A particle in a convex pentagon

The vertices are A(0, 0), B(4, 0), C(5, 2), D(4, 3) and E(0, 1). Bound the lowest eigenvalue λ of the continuum −∇² with hard walls.

Bounds are rounded outwards (lower ones down, upper ones up), and mean energies are rounded up. Gaps and errors come from the printed bounds.

Each side has a linear function d that vanishes on it, and a point's distance from it is d/|∇d|.

side | function | length | value at (3, 1) | length/distance
AB | d₁ = y | 4 | 1 | 4
BC | d₂ = y + 8 − 2x | √5 | 3 | 5/3
CD | d₃ = 7 − x − y | √2 | 3 | 2/3
DE | d₄ = x + 2 − 2y | 2√5 | 3 | 10/3
EA | d₅ = x | 1 | 3 | 1/3

The area is S = 9.5, the perimeter P = 13.122, and the last column adds up to Q = 10.000. As 3d₁ + d₂ + 2d₄ = 12, the inradius is R ≤ 12/(3 + √5 + 2√5) ≤ 1.237. With j = 2.4048255… the first zero of J₀, the classical inequalities for convex regions give:

name | inequality | bound
Hersch | λ ≥ (π/2R)² | 1.612
Makai | λ ≥ (πP/4S)² | 1.176
Faber–Krahn | λ ≥ πj²/S | 1.912
Pólya–Szegő | λ ≤ j²Q/2S | 3.044
Pólya | λ ≤ (πP/2S)² | 4.708

Next, |∇ψ|² = (2/5)(∂xψ − ∂yψ)² + (1/3)(∂xψ)² + (1/15)(2∂xψ + 3∂yψ)². The longest chords in these directions are 2×(1, −1) (between B and (2, 2)), (9/2)×(1, 0) (between E and (9/2, 1)) and 1×(2, 3) (between D and (2, 0)). On a chord t×v, the squared derivative along v costs at least π²/t², so λ ≥ π²(1/10 + 4/243 + 1/15) ≥ 1.807.

Barta's bound is the infimum of −∇²φ/φ for a positive φ. With φ = d₁^0.8 d₂^0.5 d₃^0.7 d₄^0.8 d₅^0.5 that ratio is

0.16/d₁² + 1.25/d₂² + 0.42/d₃² + 0.8/d₄² + 0.25/d₅² − 0.8/(d₁d₂) + 1.12/(d₁d₃) + 2.56/(d₁d₄) − 0.7/(d₂d₃) + 3.2/(d₂d₄) + 1/(d₂d₅) − 1.12/(d₃d₄) + 0.7/(d₃d₅) − 0.8/(d₄d₅).

Exact Bernstein coefficients on 11 triangles show it to be at least 1.59. At (3.2, 1.3), where d = (1.3, 2.9, 2.5, 2.6, 3.2), it is 1.598. This bound is below Faber–Krahn's.

Crouzeix–Raviart elements prove λ₂ ≥ 4.55, so Temple's bound is mean − variance/(4.55 − mean). The trial states are d₁d₂d₃d₄d₅ times a polynomial. The mean energy and variance below belong to the polynomial that is best for Temple, and Rayleigh's upper bound has its own.

degree | terms | mean | variance | Temple | Rayleigh | gap/Rayleigh | time
0 | 1 | 2.7601 | 1.093 | 2.149 | 2.7601 | 22% | 6 ms
1 | 3 | 2.623 | 0.374 | 2.428 | 2.607 | 6.9% | 8 ms
2 | 6 | 2.6061 | 0.235 | 2.485 | 2.601 | 4.5% | 10 ms
4 | 15 | 2.781 | 0.401 | 2.554 | 2.596 | 1.6% | 20 ms
6 | 28 | 2.747 | 0.324 | 2.567 | 2.595 | 1.1% | 30 ms
8 | 45 | 2.693 | 0.218 | 2.575 | 2.594517 | 0.75% | 40 ms

Lehmann–Goerisch with 501 quintic finite-element functions gives 2.594425 ≤ λ ≤ 2.594427. Measured from the latter, Temple's error at degree 8 is about 220 times Rayleigh's. At E, with 116.6°, ψ grows as r^1.54, but these polynomials as r².